Raising a 2-RDM bound without knowing the answer: 6 electrons in 6 orbitals of ketene with its C1–H4 and C1–H5 bonds stretched to 1.75 Å

Ketene (C₂H₂O, SMILES C=C=O, with its heavy atoms numbered from the left), with its C1–H4 and C1–H5 bonds stretched from 1.07 to 1.75 Å. Bond lengths in Å: C1–C2 1.29; C2–O 1.16. We keep 6 electrons in 6 localized RHF/def2-SVP orbitals, and freeze the other 16. Filled in the mean field: 1 = σ(C1–H4), 2 = σ(C1–H5), 3 = π(C1–C2). Empty: 4 = π*(C1–C2–O), 5 = σ*(C1–H4), 6 = σ*(C1–H5).

H = Σ h_pq E_pq + ½ Σ (pq|rs)(E_pq E_rs − δ_qr E_ps), where E_pq = a_p†a_q + b_p†b_q, and a and b annihilate up and down electrons. Our bounds are for this finite model, defined by these rounded integrals, with h_pq = h_qp, (pq|rs) = (qp|rs) = (rs|pq) and all others zero. Repulsion integrals under 12 were replaced by their mean field. All energies are in millihartree.
h11 = −2325, h22 = −2325, h33 = −2306, h44 = −1727, h55 = −1985, h66 = −1985, h12 = −132, h15 = −387, h16 = −25, h25 = −25, h26 = −387, h34 = −284, h56 = −3
(11|11) = 505, (11|22) = 312, (11|33) = 356, (11|44) = 317, (11|55) = 505, (11|66) = 312, (22|22) = 505, (22|33) = 356, (22|44) = 317, (22|55) = 312, (22|66) = 505, (33|33) = 485, (33|44) = 454, (33|55) = 351, (33|66) = 351, (44|44) = 501, (44|55) = 311, (44|66) = 311, (55|55) = 548, (55|66) = 314, (66|66) = 548
(12|12) = 16, (13|13) = 20, (14|14) = 15, (15|15) = 157, (16|16) = 16, (23|23) = 20, (24|24) = 15, (25|25) = 16, (26|26) = 157, (34|34) = 119, (35|35) = 13, (36|36) = 13, (56|56) = 16
(11|12) = 23, (11|15) = 21, (11|16) = −13, (11|25) = 29, (11|26) = 87, (11|34) = 72, (22|12) = 23, (22|15) = 87, (22|16) = 29, (22|25) = −13, (22|26) = 21, (22|34) = 72, (33|12) = 12, (33|15) = 104, (33|26) = 104, (33|34) = 25, (33|56) = −26, (44|15) = 89, (44|26) = 89, (44|34) = −42, (44|56) = −22, (55|12) = 17, (55|16) = −15, (55|25) = 28, (55|26) = 92, (55|34) = 77, (66|12) = 17, (66|15) = 92, (66|16) = 28, (66|25) = −15, (66|34) = 77
(12|15) = 20, (12|26) = 20, (12|34) = 20, (13|14) = 15, (13|35) = 15, (13|45) = 13, (14|35) = 12, (14|45) = 12, (15|26) = 44, (15|34) = 37, (15|56) = −17, (23|24) = 15, (23|36) = 15, (23|46) = 13, (24|36) = 12, (24|46) = 12, (26|34) = 37, (26|56) = −17, (35|45) = 12, (36|46) = 12

We want a good lower bound on the energy E of the lowest singlet, and will compare with a trial state only at the end. The variational 2-RDM (two-electron reduced density matrix) lower bound, or bootstrap, is a semidefinite program. Its unknowns are the one- and two-body moments (expectation values), and it minimizes ⟨H⟩ under conditions that the true state meets. The moments that it finds, the minimizer, need not be those of any state. They can be taken real, and averaged over spin rotations and the changes of orbitals' signs that leave H unchanged. We start with the sum rules ⟨N⟩ = 6, ⟨E_pq N⟩ = 6⟨E_pq⟩ and ⟨S²⟩ = 0, and with ⟨O†O⟩ ≥ 0 for every O that removes two electrons (the P condition), adds two (Q) or moves one (G). At each step we try further conditions, going on to larger ones, up to a limit, if none gains much. We shortlist them by their results, and from that list keep the cheapest that gains at least three quarters as much as the best.

For orbital 1, say, α1 = a1†a1, β1 = b1†b1, α1′ = 1 − α1, n1 = E11, m1 = 2 − n1, S1 is its spin, and z1, s1 and d1 project on zero, single and double occupation. Numbers are computed in floating point unless they are called proved. Proved bounds are rounded outwards. Unproved energies and gains can be off by 1 in their last digit, as we round them so that they add up. Working uses the printed numbers, an expectation value given without working uses the unrounded moments, and a 0 may be a small number rounded.

Step 1. P, Q and G give −8531.584. We show a few of the moments, rounded, in units of 10⁻⁴.
moment | meaning | minimizer
n5 | electrons in σ*(C1–H4) | 970
n6 | electrons in σ*(C1–H5) | 970
m1 | holes in σ(C1–H4) | 954
m1n5 | holes in σ(C1–H4) times electrons in σ*(C1–H4) | 1859
m2n6 | holes in σ(C1–H5) times electrons in σ*(C1–H5) | 1859
m3n4 | holes in π(C1–C2) times electrons in π*(C1–C2–O) | 956
S4·S5 | spin correlation of π*(C1–C2–O) and σ*(C1–H4) | −39
S4·S6 | spin correlation of π*(C1–C2–O) and σ*(C1–H5) | −39
S5·S6 | spin correlation of σ*(C1–H4) and σ*(C1–H5) | 35
E51² | a pair from σ(C1–H4) to σ*(C1–H4) | −4070
E62² | a pair from σ(C1–H5) to σ*(C1–H5) | −4070
E43² | a pair from π(C1–C2) to π*(C1–C2–O) | −2812

Erdahl's T1 condition is ⟨O†O + OO†⟩ ≥ 0 for any sum O of products of three annihilators. The three-body terms cancel. T2 is like T1, but for products of a creator followed by two annihilators. The negative eigenvalues of the whole T1 matrix, over spin orbitals, add up to −1685 in those units, with most weight on products of the orbitals 135 (8%), 236 (8%), 134 (7%) and 234 (7%). Those of T2 add up to −9237, led by 1†26 (3%), 2†15 (3%), 5†26 (3%) and 6†15 (3%).

To find the numbered tests, we scan thousands of simple inequalities at the minimizer, and pick a few that it breaks, favouring short ones with a large estimated gain.

(1) This tests the amplitude for moving two electrons from σ(C1–H4) and π*(C1–C2–O) to π(C1–C2) and σ*(C1–H4) with the T2 operators u = b4†a3a4, v = b5†a1a4 and w = b6†a2a4, writing (u,v) for ⟨u†v + vu†⟩.
(u,u) = ⟨α3α4β4′ + α3′α4′β4⟩ = ⟨½ n4 − d4 + ⅔ S3·S4⟩ = ½(492) − 214 + ⅔(−14) ≈ 22.7
(v,v) = ⟨α1α4β5′ + α1′α4′β5⟩ = ⟨½ n4 − ¼ m1n4 + ¼ m1n5 − ¼ n4n5 + ⅓ S1·S4 + ⅓ S1·S5 + ⅓ S4·S5⟩ = ½(492) − ¼(211) + ¼(1859) − ¼(228) + ⅓(22) + ⅓(−22) + ⅓(−39) = 588
(w,w) = ⟨α2α4β6′ + α2′α4′β6⟩ = ⟨½ n4 − ¼ m2n4 + ¼ m2n6 − ¼ n4n6 + ⅓ S2·S4 + ⅓ S2·S6 + ⅓ S4·S6⟩ = ½(492) − ¼(211) + ¼(1859) − ¼(228) + ⅓(22) + ⅓(−22) + ⅓(−39) = 588
(u,v) = ⟨−a3†b5†b4a1⟩ = ⟨−⅓ E31E54 − ⅙ E51E34⟩ = −⅓(−573) − ⅙(339) = 134.5
(u,w) = ⟨−a3†b6†b4a2⟩ = ⟨−⅓ E32E64 − ⅙ E62E34⟩ = −⅓(−573) − ⅙(339) = 134.5
(v,w) = ⟨−a1†b6†b5a2⟩ = ⟨−⅓ E12E65 − ⅙ E62E15⟩ = −⅓(−161) − ⅙(498) ≈ −29.3
For O = 4u − v − w, (O,O) = 16(22.7) + 588 + 588 − 8(134.5) − 8(134.5) + 2(−29.3) ≈ −671, which is impossible.

(2) The spin of π*(C1–C2–O) can couple to σ(C1–H4) only while that holds one electron, and S1·S4 is −¾ in a singlet and ¼ in a triplet. So S1·S4 ≤ ¼ s1.
⟨¼ s1 − S1·S4⟩ = ¼(31) − 22 = −14.25, which is impossible.

(3) The spin of σ(C1–H4) can't pair fully with π(C1–C2), σ*(C1–H4) and σ*(C1–H5) at once. They have spin j ≤ 3/2, and its product with a spin ½ is at least −(j + 1)/2. So S1·(S3 + S5 + S6) ≥ −(5/4) s1.
⟨(5/4) s1 + S1·S3 + S1·S5 + S1·S6⟩ = (5/4)(31) + (−18) + (−22) + (−24) = −25.25, which is impossible.

T2′ extends T2 by letting each of its two squares add its own single annihilators, on any of the same orbitals, to O. Braces limit O to some orbitals. Three sets in braces give the orbitals for each of O's three factors. Doublet or quartet limits O to that spin. The Brillouin conditions are ⟨[H, E_pq]⟩ = 0, which holds in any eigenstate.
A condition's cost is its number of Lagrange multipliers: one for an equation or inequality, and r(r + 1)/2 for each spin block with r rows, which makes 2034 for P, Q and G. Its least eigenvalue is that of its matrix at the current minimizer, in the moments' units, with a row for each distinct product of operators. Its gain is the rise in the bound when we add it and solve again.
To search for good orbitals for a type of condition, we estimate the gains of many choices, solve with up to three of the most promising, and list the best. Other candidates may just take the orbitals of a numbered test. In all we solve with 20 conditions, and list 11.
condition | cost | least eigenvalue | gain
(3) alone | 1 | – | 0.070
(2) alone | 1 | – | 0.062
(1) alone | 1 | – | 0.869
(1) with any coefficients | 6 | −38 | 0.943
Brillouin conditions | 15 | – | 0.000
(2) for every choice of orbitals | 30 | – | 0.128
T1 on {1,5,6} | 37 | −39 | 0.318
T2 on {1,4} | 39 | −16 | 0.037
quartet T2 on {1,2,6} | 45 | −34 | 0.156
T2′ on {2}†{2,3}{4,6} | 146 | −39 | 0.203
T1 on {1,2}{1,5,6}{2,5,6} | 181 | −68 | 1.422
Nothing comes from the Brillouin conditions, since P, Q and G are the same in any orbitals, so that no rotation of the minimizer can lower its energy. We keep T1 on {1,2}{1,5,6}{2,5,6}, and the bound rises to −8530.162.

Step 2. From here on we mostly pick moments that have changed a lot, or that a test below depends on.
moment | meaning | last minimizer | minimizer
n4 | electrons in π*(C1–C2–O) | 492 | 481
m1m2 | holes in σ(C1–H4) times holes in σ(C1–H5) | 291 | 111
m2m3 | holes in σ(C1–H5) times holes in π(C1–C2) | 218 | 183
S5·S6 | spin correlation of σ*(C1–H4) and σ*(C1–H5) | 35 | −4
E21² | a pair from σ(C1–H4) to σ(C1–H5) | 346 | 94

The negative eigenvalues of T1 add up to −781, led by 134 (10%), 234 (10%), 135 (9%) and 236 (9%). Those of T2 add up to −4576, led by 4†34 (5%), 3†34 (4%), 1†15 (3%) and 2†26 (3%).

(4) This tests the amplitude for moving two electrons from σ(C1–H5) and π*(C1–C2–O) to π(C1–C2) and σ*(C1–H5) with the T1 operators u = b2a3a4, v = a2b2a6 and w = a3b3a6.
(u,u) = ⟨β2α3α4 + β2′α3′α4′⟩ = ⟨½ n4 + ¼ m2m3 − ¼ m2n4 − ¼ m3n4 − ⅓ S2·S3 − ⅓ S2·S4 + ⅓ S3·S4⟩ = 10
(v,v) = ⟨α2β2α6 + α2′β2′α6′⟩ = ⟨½ n6 + z2 − ½ m2n6⟩ = 9
(w,w) = ⟨α3β3α6 + α3′β3′α6′⟩ = ⟨½ n6 + z3 − ½ m3n6⟩ = 606
(u,v) = ⟨−a2†a6†a4a3⟩ = ⟨−⅙ E23E64 + ⅙ E63E24⟩ = 3
(u,w) = ⟨−a6†b3†b2a4⟩ = ⟨−⅓ E32E64 − ⅙ E62E34⟩ = 122
(v,w) = ⟨a3†b3†b2a2⟩ = ⟨½ E32²⟩ = 50
For O = 4u + v − w, (O,O) = 16(10) + 9 + 606 + 8(3) − 8(122) − 2(50) = −277, which is impossible.

(5) X = m3 − n4, or 2 less the electrons in π(C1–C2) and π*(C1–C2–O), takes integer values, so X² ≥ X.
⟨X⟩ = ⟨m3 − n4⟩ = 510 − 481 = 29
⟨X²⟩ = ⟨m3 + n4 + 2 z3 + 2 d4 − 2 m3n4⟩ = 510 + 481 + 2(229) + 2(211) − 2(929) = 13
⟨½X(X − 1)⟩ = ½(13) − ½(29) = −8, which is impossible.

We can ask that a few orbitals have a positive reduced density matrix, with only the electron numbers and spins that the other orbitals can complete. Its higher moments are new unknowns, shared with any other condition on those orbitals. A density matrix has a row for each allowed state. Higher moments are chosen to make the least eigenvalue as large as possible, even where kept conditions share them.
We solve with 24 conditions, and list 12.
condition | cost | least eigenvalue | gain
(5) alone | 1 | – | 0.016
(5) for every choice of orbitals | 15 | – | 0.016
Brillouin conditions | 15 | – | 0.011
T1 on {1,3,4} | 37 | −3.3 | 0.028
T2 on {1,2} | 39 | 22 | 0.000
T1 on {2,3}{2,3}{4,6} | 39 | −27 | 0.432
T2′ on {2,6}†{3}{3,4} | 108 | −21 | 0.132
T1 on {2,3,4,6} | 220 | −33 | 0.707
quartet T2 on {2,3,4,6} | 300 | −29 | 0.610
density matrices of {1,2,4}, {2,3,4}, {3,4,5} and {3,4,6} | 420 | −0.85 | 0.248
T1 on {1,3,4,5,6} | 875 | −37 | 0.898
T2′ on {1,5}†{1,3,4,5}{1,3,4,5} | 898 | −49 | 0.668
We keep T1 on {2,3,4,6}, and the bound rises to −8529.455.

Step 3.
moment | meaning | last minimizer | minimizer
n4 | electrons in π*(C1–C2–O) | 481 | 471
S2·S3 | spin correlation of σ(C1–H5) and π(C1–C2) | −23 | −43
S4·S6 | spin correlation of π*(C1–C2–O) and σ*(C1–H5) | −26 | −42
E31E54 | electrons from σ(C1–H4) to π(C1–C2) and from π*(C1–C2–O) to σ*(C1–H4) | −548 | −573
E41E53 | electrons from σ(C1–H4) to π*(C1–C2–O) and from π(C1–C2) to σ*(C1–H4) | −626 | −712

The negative eigenvalues of T1 add up to −656, led by 145 (13%), 135 (13%), 134 (11%) and 236 (8%). Those of T2 add up to −3735, led by 4†34 (5%), 1†15 (4%), 5†15 (4%) and 3†34 (3%).

(6) This tests the amplitude for moving two electrons from σ(C1–H4) and π*(C1–C2–O) to π(C1–C2) and σ*(C1–H4) with the T2 operators u = b4†a3a4, v = b4†a1a5, w = b5†a1a4 and x = b6†a2a4.
(u,u) = ⟨α3α4β4′ + α3′α4′β4⟩ = ⟨½ n4 − d4 + ⅔ S3·S4⟩ = 31
(v,v) = ⟨α1β4′α5 + α1′β4α5′⟩ = ⟨½ n5 + ¼ m1n4 − ¼ m1n5 − ¼ n4n5 + ⅓ S1·S4 + ⅓ S1·S5 + ⅓ S4·S5⟩ = 13
(w,w) = ⟨α1α4β5′ + α1′α4′β5⟩ = ⟨½ n4 − ¼ m1n4 + ¼ m1n5 − ¼ n4n5 + ⅓ S1·S4 + ⅓ S1·S5 + ⅓ S4·S5⟩ = 589
(x,x) = ⟨α2α4β6′ + α2′α4′β6⟩ = ⟨½ n4 − ¼ m2n4 + ¼ m2n6 − ¼ n4n6 + ⅓ S2·S4 + ⅓ S2·S6 + ⅓ S4·S6⟩ = 602
(u,v) = ⟨a1†a5†a4a3⟩ = ⟨⅙ E13E54 − ⅙ E53E14⟩ = −5
(u,w) = ⟨−a3†b5†b4a1⟩ = ⟨−⅓ E31E54 − ⅙ E51E34⟩ = 131
(u,x) = ⟨−a3†b6†b4a2⟩ = ⟨−⅓ E32E64 − ⅙ E62E34⟩ = 121
(v,w) = ⟨−a5†b5†b4a4⟩ = ⟨−½ E54²⟩ = −53
(v,x) = 0
(w,x) = ⟨−a1†b6†b5a2⟩ = ⟨−⅓ E12E65 − ⅙ E62E15⟩ = −30
For O = 5u − v − w − x, (O,O) = 25(31) + 13 + 589 + 602 − 10(−5) − 10(131) − 10(121) + 2(−53) + 2(0) + 2(−30) = −657, which is impossible.

We solve with 16 conditions, and list 7.
condition | cost | least eigenvalue | gain
quartet T2 on {1,3,4,5} | 300 | −31 | 0.535
T2 on {4,5,6} | 423 | −9.9 | 0.017
T2′ on {1,5,6}†{1,5}{3,4} | 673 | −58 | 0.571
T2 on {4,5,6}†{4,5}{1,2,3} | 837 | −30 | 0.796
T1 on {1,3,4,5,6} | 875 | −36 | 0.933
T1 on {1,2,3,4,5} | 875 | −34 | 0.949
T1 on {1,5}{2,3,4,5}{2,3,4,5,6} | 1082 | −35 | 1.098
We keep T1 on {1,2,3,4,5}, and the bound rises to −8528.506.

Step 4.
moment | meaning | last minimizer | minimizer
m3 | holes in π(C1–C2) | 516 | 495
m1m3 | holes in σ(C1–H4) times holes in π(C1–C2) | 214 | 143
m2m3 | holes in σ(C1–H5) times holes in π(C1–C2) | 153 | 144
m3n5 | holes in π(C1–C2) times electrons in σ*(C1–H4) | 240 | 174
E65 | an electron from σ*(C1–H4) to σ*(C1–H5) | 131 | 174

The negative eigenvalues of T1 add up to −526, led by 236 (15%), 135 (13%), 145 (11%) and 246 (10%). Those of T2 add up to −2887, led by 4†34 (4%), 6†26 (4%), 2†26 (4%) and 4†26 (3%).

(7) This tests the amplitude for moving two electrons from σ(C1–H5) and π*(C1–C2–O) to π(C1–C2) and σ*(C1–H5) with the T1 operators u = a2b3a6, v = a2b2a4 and w = a2b3a5.
(u,u) = ⟨α2β3α6 + α2′β3′α6′⟩ = ⟨½ n6 + ¼ m2m3 − ¼ m2n6 − ¼ m3n6 − ⅓ S2·S3 + ⅓ S2·S6 − ⅓ S3·S6⟩ = 26
(v,v) = ⟨α2β2α4 + α2′β2′α4′⟩ = ⟨½ n4 + z2 − ½ m2n4⟩ = 601
(w,w) = ⟨α2β3α5 + α2′β3′α5′⟩ = ⟨½ n5 + ¼ m2m3 − ¼ m2n5 − ¼ m3n5 − ⅓ S2·S3 + ⅓ S2·S5 − ⅓ S3·S5⟩ = 433
(u,v) = ⟨a6†b3†b2a4⟩ = ⟨⅓ E32E64 + ⅙ E62E34⟩ = −118
(u,w) = ⟨a6†a5 − a6†a5α2′ − a6†a5β3′⟩ = ⟨½ E65 − ⅙ E65m2 − ⅓ E65m3 − ⅙ E62E25 + ⅙ E63E35⟩ = 64
(v,w) = ⟨a5†b3†b2a4⟩ = ⟨⅓ E32E54 + ⅙ E52E34⟩ = 7
For O = 10u + 2v − w, (O,O) = 100(26) + 4(601) + 433 + 40(−118) − 20(64) − 4(7) = −591, which is impossible.

(8) This tests the amplitude for moving two electrons from σ(C1–H5) and σ*(C1–H4) to σ(C1–H4) and σ*(C1–H5) with the T2 operators u = b2†a1a2, v = b3†a1a3, w = b6†a2a5 and x = b3†a1a4.
(u,u) = ⟨α1α2β2′ + α1′α2′β2⟩ = ⟨½ m2 − z2 + ⅔ S1·S2⟩ = 41
(v,v) = ⟨α1α3β3′ + α1′α3′β3⟩ = ⟨½ m3 − z3 + ⅔ S1·S3⟩ = 20
(w,w) = ⟨α2α5β6′ + α2′α5′β6⟩ = ⟨½ n5 − ¼ m2n5 + ¼ m2n6 − ¼ n5n6 + ⅓ S2·S5 + ⅓ S2·S6 + ⅓ S5·S6⟩ = 825
(x,x) = ⟨α1β3′α4 + α1′β3α4′⟩ = ⟨½ m1 − ¼ m1m3 − ¼ m1n4 + ¼ m3n4 + ⅓ S1·S3 + ⅓ S1·S4 + ⅓ S3·S4⟩ = 601
(u,v) = ⟨−a2†b3†b2a3⟩ = ⟨⅔ S2·S3⟩ = −26
(u,w) = ⟨a1†b6†b2a5⟩ = ⟨⅙ E12E65 + ⅓ E62E15⟩ = 137
(u,x) = ⟨−a4†b2†b3a2⟩ = ⟨⅙ E43m2 − ⅓ E42E23⟩ = 3
(v,w) = 0
(v,x) = ⟨−a4†a3α1′ + a4†a3β3′⟩ = ⟨½ E43m3 − ⅙ E43m1 − ⅙ E41E13⟩ = 40
(w,x) = 0
For O = 13u + 13v − 2w − x, (O,O) = 169(41) + 169(20) + 4(825) + 601 + 338(−26) − 52(137) − 26(3) − 52(0) − 26(40) + 4(0) = −2820, which is impossible.

We solve with 24 conditions, and list 12.
condition | cost | least eigenvalue | gain
(8) alone | 1 | – | 0.196
(7) alone | 1 | – | 0.044
Brillouin conditions | 15 | – | 0.031
T1 on {1,2,5,6} | 220 | −5.1 | 0.091
T1 on {1,2}{2,3}{3,4,5,6} | 406 | −19 | 0.256
T2 on {4,5,6} | 423 | −16 | 0.050
T2 on {2,3,6}†{1,5}{2,3,4} | 837 | −9.5 | 0.210
T2′ on {4,5,6}†{1,2}{4,5,6} | 1252 | −17 | 0.319
quartet T2 on {1,2,4,5,6} | 1275 | −23 | 0.592
T2′ on {4,5,6}†{1,2,3}{4,5,6} | 2589 | −28 | 0.689
all of T1 | 2695 | −26 | 1.311
T2 on {4,5,6}†{4,5,6}{1,2,3,5,6} | 3747 | −29 | 0.650
The last addition has raised the gain of T2 on {4,5,6} from 0.017 to 0.050. We keep all of T1, and the bound rises to −8527.195.

Step 5.
moment | meaning | last minimizer | minimizer
m2m3 | holes in σ(C1–H5) times holes in π(C1–C2) | 144 | 95
m3n5 | holes in π(C1–C2) times electrons in σ*(C1–H4) | 174 | 107
m3n6 | holes in π(C1–C2) times electrons in σ*(C1–H5) | 172 | 107
E31² | a pair from σ(C1–H4) to π(C1–C2) | 107 | 55
E32² | a pair from σ(C1–H5) to π(C1–C2) | 115 | 55

The negative eigenvalues of T2 add up to −742, led by 1†15 (6%), 2†26 (6%), 5†15 (6%) and 6†26 (6%).

condition | cost | least eigenvalue | gain
T2′ on {1,2,3}†{5,6}{1,2,3} | 1252 | −11 | 0.150
density matrices of {1,2,3,4} and {3,4,5,6} | 1720 | −0.13 | 0.130
T2′ on {4,5,6}†{1,2,3}{4,5,6} | 2589 | −12 | 0.225
quartet T2 on {1,2,3,4,5}†{1,3,4,5,6}{2,3,4,5,6} | 2850 | −11 | 0.419
quartet T2 | 4095 | −13 | 0.484
T2′ on {1,2,3,4,5,6}†{1,2,5}{1,2,4,6} | 10263 | −19 | 0.617
We keep quartet T2, and the bound rises to −8526.711.

Step 6.
moment | meaning | last minimizer | minimizer
m1m2 | holes in σ(C1–H4) times holes in σ(C1–H5) | 155 | 110
m1n6 | holes in σ(C1–H4) times electrons in σ*(C1–H5) | 176 | 134
m2n5 | holes in σ(C1–H5) times electrons in σ*(C1–H4) | 176 | 134
E43² | a pair from π(C1–C2) to π*(C1–C2–O) | −2589 | −2596
E12E65 | electrons from σ(C1–H5) to σ(C1–H4) and from σ*(C1–H4) to σ*(C1–H5) | −161 | −238

The negative eigenvalues of T2 add up to −170, led by 5†15 (11%), 6†26 (11%), 1†15 (9%) and 2†26 (9%).

condition | cost | least eigenvalue | gain
T2′ on {1,2,3,4,5,6}†{1,2,5}{1,2,4,6} | 10263 | −8.4 | 0.227
all of T2 | 27531 | −13 | 0.877
all of T2′ | 30201 | −23 | 0.877
We keep all of T2, and the bound rises to −8525.834.

We stop here, as the conditions have grown too costly.

How much is still missing? The bound has risen by 5.750, while the sum of T2's negative eigenvalues, in units of 10⁻⁴, has gone from −9237 to 0. But that sum can't see what T2 itself misses, so a small one doesn't mean a small gap. To know, we need an upper bound.
A configuration lists the number of electrons in each orbital. The upper bound comes from a trial state, here the lowest singlet eigenvector, at −8525.600. Its main configurations, with their weights rounded down, are 222000 89.1%, 022020 3.8%, 202002 3.8%, 220200 1.5%, 121110 0.36%, 211101 0.36%. So the gap was 5.984 and is now 0.234, with 96% of it closed.

These six additions cost 35597. Leaving out each addition in turn would lose 0.000, 0.000, 0.000, 0.005, 0.000 and 0.877. So quartet T2, for one, could now be dropped. For comparison, P, Q and G would leave 1.595 with all of T1 at a cost of 2695, or 0.239 with all of T2′ at a cost of 30201.

For the conditions that we kept, the Lagrange multipliers write H as a constant plus terms with nonnegative expectation values (a sum-of-squares certificate, too long to print). Rounding them and the trial state, checking in exact arithmetic and rounding the result outwards proves −8525.835 ≤ E ≤ −8525.600.
Evaluating the certificate in the trial state shows where the remaining gap is, rounded so as to add up: 0.009 in P, 0.001 in Q, 0.093 in G, 0.008 in all of T1 and 0.123 in all of T2. The other conditions have under 0.001 each.